A wire with eight sharp bends

A hard-walled strip of width 1 has mitred corners. Its centre line comes from infinity, turns 90° left at A, runs 3, turns 135° right at B, runs 4, turns 135° left at C, runs 4, turns 90° right at D, runs 3, turns 120° left at E, runs 2, turns 90° right at F, runs 3, turns 30° left at G, runs 0.5, turns 45° left at H, and goes on for ever. Bound the eigenvalues λₙ of −∇² below the continuum's edge π².

Bounds are rounded outwards (lower ones down, upper ones up), and the sector's radius is rounded down. Gaps and binding energies come from the printed numbers.

A 45° sector of radius 2.613 fits into the outer corner at B, out to the inner corner. The first zero of J₄ is below 7.589, so λ₁ ≤ (7.589/2.613)² ≤ 8.436, which is already below the edge.

Let the two leads start 1/4 beyond the first and last inner corners. Cut each lead off. A hard wall at the cut raises the levels. A Robin wall with the coefficient κ = √(t − ε), where t is that lead's threshold, can only lower any level that lies below the energy ε. With ε at the edge, finite elements (Lehmann–Goerisch from below, Ritz from above) bracket the count:

lead kept, in widths | Robin levels ≥ | hard levels ≤ | count | time
0 | 6.923, 7.029, 7.833, 8.780, 9.215, 9.473, 9.815, 11.11 | 6.927, 7.033, 7.835, 9.219, 9.566, 10.36 | 5 to 7 | 1.0 s
1/2 | 6.924, 7.030, 7.833, 9.038, 9.216, 9.504, 9.828, 11.11 | 6.927, 7.032, 7.835, 9.219, 9.554, 9.609, 10.41 | 6 to 7 | 1.2 s
3/2 | 6.924, 7.030, 7.833, 9.192, 9.217, 9.524, 9.840, 10.77 | 6.927, 7.032, 7.835, 9.219, 9.296, 9.541, 10.09 | 6 to 7 | 1.3 s

Putting ε at each level gives the lower bounds below, and trial tails that decay at the rate κ give the upper ones. Binding is the edge minus the upper bound.

n | κ | lower | upper | binding/edge | gap/binding
1 | 1.715 | 6.92529 | 6.92560 | 29.8% | 0.011%
2 | 1.684 | 7.03077 | 7.03113 | 28.8% | 0.013%
3 | 1.426 | 7.83403 | 7.83459 | 20.6% | 0.028%
4 | 0.807 | 9.21775 | 9.21801 | 6.60% | 0.040%
5 | 0.7939 | 9.23807 | 9.23884 | 6.39% | 0.12%
6 | 0.5802 | 9.53248 | 9.53273 | 3.41% | 0.074%
7 | 0.08197 | 9.86262 | 9.86286 | 0.068% | 3.6%

So exactly seven levels lie below the edge, and the hard walls miss one. By the same method, a lone bend has its lowest level in [9.8597, 9.8599] at 30°, [9.8208, 9.8210] at 45°, [9.1690, 9.1702] at 90°, [7.9131, 7.9186] at 120° and [6.9769, 6.9784] at 135°. So by the upper bounds λ₁ binds 1.02 times as strongly as the sharpest bend alone. The table gives the trial probabilities (uncertified).

n | AB | BC | CD | DE | EF | FG | GH | both ends
1 | 24.9% | 51.5% | 23.6% | <0.1% | <0.1% | <0.1% | <0.1% | <0.1%
2 | 25.3% | 48.1% | 26.5% | <0.1% | <0.1% | <0.1% | <0.1% | 0.1%
3 | <0.1% | <0.1% | 0.2% | 45.4% | 50.9% | 3.5% | <0.1% | <0.1%
4 | 0.1% | 0.2% | 47.4% | 43.5% | 3.8% | 4.7% | 0.1% | 0.2%
5 | 43.2% | 1.2% | 0.2% | 0.1% | <0.1% | <0.1% | <0.1% | 55.3%
6 | <0.1% | <0.1% | 5.2% | 9.5% | 21.1% | 56.0% | 2.9% | 5.3%
7 | <0.1% | <0.1% | 0.2% | 0.9% | 3.2% | 8.4% | 5.1% | 82.2%